Local energies for two electrons on a graph of seven sites and twelve bonds

The bonds ⟨ij⟩ are 1–2, 1–3, 2–3, 2–4, 2–5, 2–6, 3–4, 3–5, 3–6, 5–6, 5–7, 6–7. An up and a down electron hop with amplitude −t, and have energy U on the same site and V on bonded sites. Enclose the lowest eigenvalue E₀ for
  (a) t = 3 on 2–3, 2 on 1–2, 1–3, 2–4, 3–4 and 1 elsewhere; U = 12; V = 2
  (b) t = 2 on 5–6, 5–7, 6–7 and 1 elsewhere; U = 3; V = 3

Bounds are rounded outwards (lower ones down, upper ones up). Percentages come from the rounded numbers as printed.

(a) Let ψ depend on the particles' sites, in the order named. No off-diagonal element is positive, so by Perron–Frobenius some ground state is nonnegative and has every symmetry. Up to the site permutations (1 4), (2 3) and (5 6), and exchanging the electrons, the amplitudes (with their weights) are ψ₁ on [1,1] (2), ψ₂ on [1,2] (8), ψ₃ on [1,4] (2), ψ₄ on [1,5] (8), ψ₅ on [1,7] (4), ψ₆ on [2,2] (2), ψ₇ on [2,3] (2), ψ₈ on [2,5] (8), ψ₉ on [2,7] (4), ψ₁₀ on [5,5] (2), ψ₁₁ on [5,6] (2), ψ₁₂ on [5,7] (4), ψ₁₃ on [7,7] (1). The weight w counts the configurations that share an amplitude. H is symmetric for the squared norm Σ wψ², and ⟨H⟩ = Σ wψ(Hψ)/Σ wψ². On the amplitudes, H acts as
  (Hψ)₁ = 12ψ₁ − 8ψ₂
  (Hψ)₂ = −2ψ₁ − ψ₂ − 2ψ₃ − 2ψ₄ − 2ψ₆ − 2ψ₇
  (Hψ)₃ = −8ψ₂
  (Hψ)₄ = −2ψ₂ − ψ₄ − ψ₅ − 4ψ₈
  (Hψ)₅ = −2ψ₄ − 4ψ₉
  (Hψ)₆ = −8ψ₂ + 12ψ₆ − 6ψ₇ − 4ψ₈
  (Hψ)₇ = −8ψ₂ − 6ψ₆ + 2ψ₇ − 4ψ₈
  (Hψ)₈ = −4ψ₄ − ψ₆ − ψ₇ − 2ψ₈ − ψ₉ − ψ₁₀ − ψ₁₁
  (Hψ)₉ = −4ψ₅ − 2ψ₈ − 3ψ₉ − 2ψ₁₂
  (Hψ)₁₀ = −4ψ₈ + 12ψ₁₀ − 2ψ₁₁ − 2ψ₁₂
  (Hψ)₁₁ = −4ψ₈ − 2ψ₁₀ + 2ψ₁₁ − 2ψ₁₂
  (Hψ)₁₂ = −2ψ₉ − ψ₁₀ − ψ₁₁ + ψ₁₂ − ψ₁₃
  (Hψ)₁₃ = −4ψ₁₂ + 12ψ₁₃
The row sums are 4, −11, −8, −8, −6, −6, −16, −11, −11, 4, −6, −4, 8, so E₀ ≥ −16 (Gershgorin).

For any positive ψ, the lowest level is a weighted average of the entry-by-entry ratios Hψ/ψ, as the overlap of ψ with that nonnegative ground state shows. So the least ratio is a lower bound (Barta), while ⟨H⟩ is an upper bound. ψ = (2, 4, 4, 3, 2, 4, 6, 4, 3, 1, 2, 1, 1) gives Hψ = (−8, −42, −32, −29, −18, −36, −60, −36, −27, −10, −16, −9, 8), with ratios of about −4, −10.5, −8, −9.67, −9, −9, −10, −9, −9, −10, −8, −9, 8. The least gives E₀ ≥ −21/2 = −10.5, and ⟨H⟩ = (−32 − 1344 − 256 − 696 − 144 − 288 − 720 − 1152 − 324 − 20 − 64 − 36 + 8)/(8 + 128 + 32 + 72 + 16 + 32 + 72 + 128 + 36 + 2 + 8 + 4 + 1) = −724/77 ≤ −9.4025.

ψ = (6, 14, 12, 9, 6, 13, 20, 11, 8, 3, 5, 3, 1) gives Hψ = (−40, −134, −112, −87, −50, −120, −194, −107, −76, −24, −46, −22, 0), with ratios of about −6.67, −9.57, −9.33, −9.67, −8.33, −9.23, −9.7, −9.73, −9.5, −8, −9.2, −7.33, 0. The least gives E₀ ≥ −107/11 ≥ −9.7273, and ⟨H⟩ = (−480 − 15008 − 2688 − 6264 − 1200 − 3120 − 7760 − 9416 − 2432 − 144 − 460 − 264)/(72 + 1568 + 288 + 648 + 144 + 338 + 800 + 968 + 256 + 18 + 50 + 36 + 1) ≤ −9.4921.

Hence −9.7273 ≤ E₀ ≤ −9.4921, a gap of 2.5% of the trial energy's depth below the best unsymmetrized configuration (at 0). Numerically (uncertified) E₀ ≈ −9.5117, so the lower bound has 92% of the slack.

(b) Now
  (Hψ)₁ = 3ψ₁ − 4ψ₂
  (Hψ)₂ = −ψ₁ + 2ψ₂ − ψ₃ − 2ψ₄ − ψ₆ − ψ₇
  (Hψ)₃ = −4ψ₂
  (Hψ)₄ = −2ψ₂ − 2ψ₄ − 2ψ₅ − 2ψ₈
  (Hψ)₅ = −4ψ₄ − 2ψ₉
  (Hψ)₆ = −4ψ₂ + 3ψ₆ − 2ψ₇ − 4ψ₈
  (Hψ)₇ = −4ψ₂ − 2ψ₆ + 3ψ₇ − 4ψ₈
  (Hψ)₈ = −2ψ₄ − ψ₆ − ψ₇ − 2ψ₉ − ψ₁₀ − ψ₁₁
  (Hψ)₉ = −2ψ₅ − 4ψ₈ − ψ₉ − 2ψ₁₂
  (Hψ)₁₀ = −4ψ₈ + 3ψ₁₀ − 4ψ₁₁ − 4ψ₁₂
  (Hψ)₁₁ = −4ψ₈ − 4ψ₁₀ + 3ψ₁₁ − 4ψ₁₂
  (Hψ)₁₂ = −2ψ₉ − 2ψ₁₀ − 2ψ₁₁ + ψ₁₂ − 2ψ₁₃
  (Hψ)₁₃ = −8ψ₁₂ + 3ψ₁₃
The row sums are −1, −4, −4, −8, −6, −7, −7, −8, −9, −9, −9, −7, −5, so E₀ ≥ −9.

ψ = (1, 1, 1, 2, 2, 2, 2, 3, 4, 4, 4, 4, 3) gives Hψ = (−1, −8, −4, −16, −16, −14, −14, −24, −28, −32, −32, −26, −23), with ratios of about −1, −8, −4, −8, −8, −7, −7, −8, −7, −8, −8, −6.5, −7.67. The least gives E₀ ≥ −8, and ⟨H⟩ = (−2 − 64 − 8 − 256 − 128 − 56 − 56 − 576 − 448 − 256 − 256 − 416 − 69)/(2 + 8 + 2 + 32 + 16 + 8 + 8 + 72 + 64 + 32 + 32 + 64 + 9) = −2591/349 ≤ −7.4240.

ψ = (2, 5, 3, 11, 11, 10, 10, 15, 17, 18, 18, 15, 12) gives Hψ = (−14, −37, −20, −84, −78, −70, −70, −112, −129, −138, −138, −115, −84), with ratios of about −7, −7.4, −6.67, −7.64, −7.09, −7, −7, −7.47, −7.59, −7.67, −7.67, −7.67, −7. The least gives E₀ ≥ −23/3 ≥ −7.6667, and ⟨H⟩ = (−56 − 1480 − 120 − 7392 − 3432 − 1400 − 1400 − 13440 − 8772 − 4968 − 4968 − 6900 − 1008)/(8 + 200 + 18 + 968 + 484 + 200 + 200 + 1800 + 1156 + 648 + 648 + 900 + 144) ≤ −7.5042.

Hence −7.6667 ≤ E₀ ≤ −7.5042, a gap of 2.2% of the trial energy's depth below the best unsymmetrized configuration (at 0). Numerically E₀ ≈ −7.5107, so the lower bound has 96% of the slack.